Frustrating spins 2 on a square pyramid

All 5 sites have spin s = 2. H = Σ J Sᵢ·Sⱼ over 8 bonds:
J = 3 on 1–2, 3–4
J = 1 on 2–5, 3–5
J = x on 1–4, 1–5, 2–3, 4–5
As x rises from 0, bound the first point x* at which the ground state's total spin changes.

Bounds are rounded outwards (lower ones down, upper ones up), and the intercepts and slopes of the states' lines are rounded up. Percentages come from the printed bounds.

Write H = A + xB. For x ≤ 0, Lieb–Mattis applies to the sublattices {1,4,5} and {2,3}, of spins 3×2 = 6 and 2×2 = 4, so S = 2. Let E be the lowest energy with S = 2, and F that of the other 10 sectors. Certified diagonalization (<0.1 s) gives, at x = 0:
S | multiplets | energy ≥ | slope ⟨B⟩ ≤
0 | 16 | −34.643 | −1.920
1 | 45 | −38.387 | 3.356
2 | 65 | −41.242 | 11.616
3 | 70 | −36.786 | 12.507
4 | 64 | −31.188 | 11.796
5 | 51 | −23.985 | 13.129
The 5 sectors left out have energy ≥ −15.736.

Split B into solvable pieces, with S(…) summing spins:
  0.5 S(1,4,5)² ≥ 0
  S₂·S₃ ≥ −2×(2 + 1) = −6
Subtract the squares' s(s+1) terms, 1.5×6 = 9. So B ≥ −6 − 9 = −15. By Weyl, F ≥ −38.387 − 15x while E's state at x = 0 gives E ≤ −41.241 + 11.616x, so x* ≥ 2.854/26.616 ≥ 0.107.

E and F are concave, so they lie above their chords and below their states' lines ⟨A⟩ + x⟨B⟩. The spin holds while one of E's lines is under F's chords, and has changed once one of F's lines is under E's chords. A coarse scan first finds the spin changed at x = 0.5, so start there.
x = 0.5: E ≥ −38.36 with line −37.235 − 2.247x, and F ≥ −38.594 (S = 1) with line −36.315 − 4.555x.
  −41.241 + 11.616x minus F's chord is −2.854 at 0 and 3.161 at 0.5, so x* ≥ 0.5×2.854/6.015 ≥ 0.23.
  −36.315 − 4.555x minus E's chord is 4.927 at 0 and −0.2325 at 0.5, so x* ≤ 0.5×4.927/5.1595 ≤ 0.48.
x = 0.4: E ≥ −38.29 with line −38.698 + 1.022x, and F ≥ −38.219 (S = 1) with line −37.05 − 2.919x.
  [0, 0.4] is safe: at worst, at 0.4, −38.289 < −38.219.
  −38.698 + 1.022x minus F's chord is −0.0702 at 0.4 and 0.407 at 0.5, so x* ≥ 0.4 + 0.1×0.0702/0.4772 ≥ 0.414.
  −37.05 − 2.919x minus E's chord is 0.0724 at 0.4 and −0.1495 at 0.5, so x* ≤ 0.4 + 0.1×0.0724/0.2219 ≤ 0.433.
x = 0.44: E ≥ −38.2779 with line −38.1019 − 0.3997x, and F ≥ −38.3484 (S = 1) with line −36.7664 − 3.5954x.
  −38.698 + 1.022x minus F's chord is −0.0702 at 0.4 and 0.10008 at 0.44, so x* ≥ 0.4 + 0.04×0.0702/0.17028 ≥ 0.4164.
  −36.7664 − 3.5954x minus E's chord is 0.08544 at 0.4 and −0.070476 at 0.44, so x* ≤ 0.4 + 0.04×0.08544/0.155916 ≤ 0.4220.
x = 0.42: E ≥ −38.2768 with line −38.4007 + 0.2953x, and F ≥ −38.2799 (S = 1) with line −36.9103 − 3.2605x.
  −38.4007 + 0.2953x minus F's chord is −0.06358 at 0.4 and 0.003226 at 0.42, so x* ≥ 0.4 + 0.02×0.06358/0.066806 ≥ 0.4190.
  −36.9103 − 3.2605x minus E's chord is 0.0755 at 0.4 and −0.00291 at 0.42, so x* ≤ 0.4 + 0.02×0.0755/0.07841 ≤ 0.4193.

So 0.4190 ≤ x* ≤ 0.4193. The width is 0.072% of the lower end, and Weyl's bound reached 26% of that end. To first order in x, S = 1 would cross at (−38.387 + 41.242)/(11.616 − 3.356) ≈ 0.346. Classical spins start to cant near 0.177. Further diagonalization finds a ground state with S = 1 at x = 0.421, 0.5, 1, 1.5 and 2; S = 0 at x = 3, 5 and 10.